Nucleation of superconductivity at a surface in a reversing magnetic field

The linearized Ginzburg–Landau operator H = −∂²/∂x² + (−i∂/∂y − A(x))² acts in the continuum half-plane, with ∂ψ/∂x = ½ψ at x = 0. The field B = A′ is −0.5 for 0 < x < 1.5, 0 for 1.5 < x < 2 and 1 for x > 2, and A(0) = 0. Enclose E, the bottom of the spectrum.

Bounds are rounded outwards (lower ones down, upper ones up), and the least values of G and the parabolas' minima are rounded down. Gaps come from the printed numbers.

Here A = −½x, −0.75 and x − 2.75 in turn. For ψ = e^(iky)f(x), the potential for f is (A − k)², with lowest level E(k).

From above, take f = 8 + 2x − x² on 0 < x < 4, and 0 elsewhere.
x | ∫f² | ∫f′² | ∫Af² | ∫A²f²
0 to 1.5 | 18393/160 | 3/2 | −56727/1280 | 399267/17920
1.5 to 2 | 5671/160 | 7/6 | −17013/640 | 51039/2560
2 to 4 | 272/5 | 104/3 | −148/15 | 1157/105
The best k is ⟨A⟩ ≈ −0.39437, with energy 0.1823 + 0.2599 − 0.1555 + 0.1563 (the last from the boundary), so E ≤ 0.443.

At k = −0.4, for any continuous F, expanding ∫(f′ + Ff)² ≥ 0 bounds E(k) by the least of G = F′ − F² + (A + 0.4)².
x | F | G | least
0 to 0.25 | −0.5 + 0.44x | 0.35 + 0.04x + 0.0564x² | 0.350
0.25 to 0.5 | −0.5 + 0.44x | 0.35 + 0.04x + 0.0564x² | 0.363
0.5 to 0.75 | −0.5 + 0.44x | 0.35 + 0.04x + 0.0564x² | 0.384
0.75 to 1 | −0.47 + 0.4x | 0.3391 − 0.024x + 0.09x² | 0.371
1 to 1.25 | −0.43 + 0.36x | 0.3351 − 0.0904x + 0.1204x² | 0.365
1.25 to 1.5 | −0.38 + 0.32x | 0.3356 − 0.1568x + 0.1476x² | 0.370
1.5 to 1.75 | −0.32 + 0.28x | 0.3001 + 0.1792x − 0.0784x² | 0.373
1.75 to 2 | −0.39 + 0.32x | 0.2904 + 0.2496x − 0.1024x² | 0.380
2 to 2.25 | −0.71 + 0.48x | 5.4984 − 4.0184x + 0.7696x² | 0.353
2.25 to 2.5 | −0.98 + 0.6x | 5.1621 − 3.524x + 0.64x² | 0.352
2.5 to 2.75 | −1.18 + 0.68x | 4.8101 − 3.0952x + 0.5376x² | 0.363
2.75 to 3 | −1.18 + 0.68x | 4.8101 − 3.0952x + 0.5376x² | 0.354
above 3 | −1.84 + 0.9x | 3.0369 − 1.388x + 0.19x² | 0.501
The boundary term has the right sign, as F(0) = −0.5 ≥ −0.5, so E(−0.4) ≥ 0.350, against an uncertified estimate of 0.399.

Outside −3.25 ≤ k ≤ 2.5, |A − k| ≥ 2.5 for 0 ≤ x ≤ 2. Any zero of A − k then has 2.5 magnetic lengths of uniform field on each side. Cut out with Neumann ends, that oscillator starts above 0.98|B|, and the potential is higher everywhere else, so E(k) ≥ 0.98. In between, E(k) − k² is a minimum of functions linear in k, so it's concave and lies above its chords. Fine step potentials bound E(k) at each node:
k | E(k) ≥ | parabola below E back to the last node (rounded) | its minimum
−3.25 | 7.880 | – | –
−0.6 | 0.429 | k² + 1.0383k + 0.6920 | 0.429 at −0.6
−0.4 | 0.398 | k² + 0.8450k + 0.5760 | 0.397 at −0.42
0 | 0.532 | k² + 0.7350k + 0.5320 | 0.396 at −0.37
0.4 | 0.822 | k² + 0.3250k + 0.5320 | 0.532 at 0
1.2 | 0.995 | k² − 1.3838k + 1.2155 | 0.736 at 0.69
2.5 | 0.999 | k² − 3.6969k + 3.9913 | 0.574 at 1.85
The weakest stretch, −0.4 to 0, gives E ≥ 0.396.

Finite elements at k = −0.41 give E ≤ 0.398617. Adding nodes where the bound is weakest, with each E(k) bounded to five places:
nodes | weakest k | lower | gap/max abs(B) | seconds
2 | 0.22 | −4.2 | 4.6 | 0.5
4 | −0.49 | 0.28 | 0.12 | 0.9
7 | −0.37 | 0.39763 | 9.9e-4 | 1
10 | −0.41 | 0.398586 | 3.1e-5 | 2
With 10 nodes, the parabolas stay above the unrounded upper bound outside [−0.44, −0.4], so any minimizing k lies there.

At k = −0.41, ⟨x⟩ ≈ 1.44, ⟨(A − k)²⟩ ≈ 0.111 and E″ ≈ 1.7, and the regions hold 0.5521, 0.1847 and 0.2632 of the state (uncertified). The band dips at least 0.601 below the bulk Landau level 1.